Two electrons on a sphere, between two solvable couplings

Two electrons on the surface of a sphere in ℝ³ have H = −½(∇₁² + ∇₂²) + V, with V = 1/r along the chord r, for unit radius. For a radius of 1 bohr the energy is E hartree. E is the lowest level of symmetry ³Pᵉ, whose states are functions of r times x₁y₂ − x₂y₁.

Bounds are rounded outwards (lower ones down, upper ones up), and λ's fraction of the way between the solvable couplings is rounded down; a tiny safety margin can shift even round values. Relative errors come from the printed numbers.

Write the state as f(r) times the free state with orbital momenta 1 and 1. On f, H = 2 + K + V, and means ⟨…⟩ have the weight r³(4 − r²) on [0, 2]. Here Krᵏ = ¼k(k + 6) rᵏ − k(k + 2) rᵏ⁻². With V = λ/r and ε = E − 2, f = Σcₖrᵏ needs k(k + 2)cₖ = λcₖ₋₁ + [¼(k − 2)(k + 4) − ε]cₖ₋₂, with c₀ = 1.

At λ = 0, f = 1 has ε = 0.

To end at degree 1 the series needs ε = 7/4, and then c₁ = (1/3)λ and c₂ = −7/32 + (1/24)λ². The largest zero of c₂, λ² = 21/4, λ ≈ 2.29129, gives the nodeless ground state f ≈ 1 + 0.7638r.

ε(λ) is concave, being a minimum of linear functions, and λ = 1 lies at least 0.43643 of the way from 0 to 2.29129, so ε ≥ 0.43643 × 7/4 ≥ 0.763. The two exact states, used as trial states, give the tangents 1 × 0.80000 ≤ 0.801 and 7/4 − 1.29129 × 0.73389 ≤ 0.803, whose slopes are their means of 1/r.

At λ = 1 itself, take ε = 0.333, the best from a scan, and stop at degree 1, working with exact coefficients and rounding only for display:
f ≈ 1 + (1/3)r
(K + V − 0.333)f ≈ 0.0003333 + 0.4723r.
Both are positive, so Barta gives ε ≥ 0.333.

⟨Krᵏ⟩ = 0 and ⟨r⟩ = 48/35 give ⟨r²⟩ = 2. So Barta's unrounded f has ⟨f²⟩ ≈ 2.1365, mean 0.333 + 0.450804 and variance 0.005822. The second level is 4 at λ = 0, and it rises with λ, so Temple subtracts 0.005822/(4 − 0.783804).

Against the estimate ε ≈ 0.78244603 from 14 powers:
method | ε | relative error
chord | ≥ 0.763 | 2.5%
series of degree 1 | ≥ 0.333 | 57%
Temple | ≥ 0.78199 | 0.058%
better tangent | ≤ 0.801 | 2.4%
mean of Barta's f | ≤ 0.7839 | 0.19%
Hence 2.78199 ≤ E ≤ 2.7839.